Sums of squares for the gap of a qutrit chain with a matrix-product ground state

On an infinite chain with the states |0⟩, |1⟩, |2⟩, Ω has amplitudes ⋯A(s₁)A(s₂)⋯, where
A(0) = [[0,2], [1,0]]
A(1) = [[1,0], [1,1]]
A(2) = [[1,2], [0,1]]
In H = Σhᵢ, each h projects 2 adjacent sites on the kernel of their density matrix in Ω. Bound the bulk gap Δ.

All bounds are rounded outwards (lower ones down, upper ones up). The percentage width comes from the printed bounds, as does the percentage after “at least”, which is rounded down.

The entries of A(s₁)A(s₂) give the 2-site states that occur in Ω:
(1,1): 2|00⟩ + 2|01⟩ + |11⟩ + |12⟩ + 2|20⟩ + 3|21⟩ + |22⟩
(1,2): 2|01⟩ + 2|02⟩ + 2|10⟩ + 2|12⟩ + 2|20⟩ + 2|21⟩ + 4|22⟩
(2,1): |01⟩ + |02⟩ + |10⟩ + 2|11⟩ + |12⟩ + |20⟩ + |21⟩
(2,2): 2|00⟩ + 2|02⟩ + 2|10⟩ + |11⟩ + 3|12⟩ + |21⟩ + |22⟩
They span 4 of 9 dimensions. Products of length 2 span all 2×2 matrices and 3 sites have exactly 4 zero-energy states. So on any longer stretch those differ only by their end indices, and Ω is the infinite chain's only one. The range of h is the orthogonal complement, spanned by these orthogonal vectors (squared norms in brackets):
φ₁ = |01⟩ − |20⟩ (2)
φ₂ = |02⟩ − |10⟩ (2)
φ₃ = |00⟩ + |11⟩ − |12⟩ − |21⟩ + |22⟩ (5)
φ₄ = |01⟩ − |02⟩ − |10⟩ + 2|12⟩ + |20⟩ − 2|21⟩ (12)
φ₅ = 4|00⟩ + 5|01⟩ + 5|02⟩ + 5|10⟩ − 6|11⟩ − 4|12⟩ + 5|20⟩ − 4|21⟩ − 6|22⟩ (220)

The transfer map E(X) = ΣA(s)XA(s)ᵀ is [[2,2,2,8], [1,2,2,2], [1,2,2,2], [2,1,1,2]] on X₁₁,X₁₂,X₂₁,X₂₂. From (x + 2)x(x − 2)(x − 8) = 0 its top eigenvalue is λ = 8, with left eigenvector L = [[1,1], [1,2]] and right R = [[2,1], [1,1]]. The next in modulus is 2, so the correlation length is 0.721.

Upper bound. Superpose, with phases zˣ = e^(ikx), the states in which site x has B in place of A, where B(0) = 4e₁₂ − e₂₁, B(1) = e₁₁ − e₂₁, B(2) = e₁₁ + 4e₁₂ in matrix units eᵢⱼ. A term of H feels only the copies with B under it, and each φ with N ≠ 0 contributes:
φ | N = ⟨φ|BA + zAB⟩ | tr(N†LNR)/‖φ‖²
φ₁ | (2−4z)e₁₂ + (−1+2z)e₂₁ | 10 − 8 cos k
φ₂ | (2−4z)e₁₂ + (−1+2z)e₂₁ | 10 − 8 cos k
φ₄ | (−4+8z)e₁₂ + (−2+4z)e₂₁ | 20 − 16 cos k
φ₅ | (20−40z)e₁₁ + (−20+40z)e₂₂ | 200/11 − (160/11) cos k
The sum 640/11 − (512/11) cos k, over λ²tr(LR) = 384, is the energy per site: 3/11 at k = π. Less their component 1/2 along Ω, copies 0,1,2,3 sites apart overlap by 7/12, −19/48, 9/64, −9/256, and the Fourier sum of all overlaps is the squared norm per site, 7/4. So Δ ≤ 12/77. The single mode Σₓe^(ikx)(Oₓ − ⟨O⟩)Ω with O = |1⟩⟨2| and k = 0 gives 0.532. Optimizing B on 1, 2, 3, 4, 5 sites (8, 24, 72, 216, 648 parameters, 1 s) gives Δ ≤ 0.1552, 0.15345, 0.15336, 0.15336, 0.15336 at k = π.

Lower bounds. Let εₘ be the least nonzero level of m consecutive terms with open ends. Terms more than 1 apart commute, so their products are ≥ 0, and ‖h‖ ≤ 1. Squaring the block and adding its translates, as Knabe did, then gives Δ ≥ (mεₘ − 1)/(m − 1), which no length below makes positive. More flexibly, a semidefinite program makes Σᵢⱼhᵢhⱼ/(m − |i − j|) − γΣhᵢ/m + Y⊗1 − 1⊗Y ≥ 0 on the block, where Y acts on the excited states of m − 1 terms, within each class of strings that they connect. Over all translates Y cancels and only distant products are missing, so H² ≥ γH and Δ ≥ γ.
m | largest matrix | εₘ ≥ | unknowns in Y | γ | seconds
2 | 27 | 0.2040 | 15 | fails (≈ −0.27) | <0.01
3 | 81 | 0.1839 | 276 | 0.133 | 0.07
4 | 243 | 0.1733 | 3003 | 0.15255 | 7

What mattered at m = 3. Each version of that inequality is limited by a worst block state (uncertified), whose products at distance 0, 1, … add up to about the best γ, in units of its energy. With Y = 0 it has 25, 50, 25% of its energy on successive terms, whereas Y forces equal shares.
version | products by distance | γ
Y = 0 | 1.000, −1.224, 0.002 | none
no products beyond distance 1 | 1.000, −1.173 | none
full | 1.000, −0.880, 0.013 | 0.133

So 0.15255 ≤ Δ ≤ 0.15336, a width of 0.53% of the upper bound. The level ε₄ exceeds Δ by at least 13%. A ring of 9 sites has gap 0.160 (uncertified), but these bounds are for the infinite chain.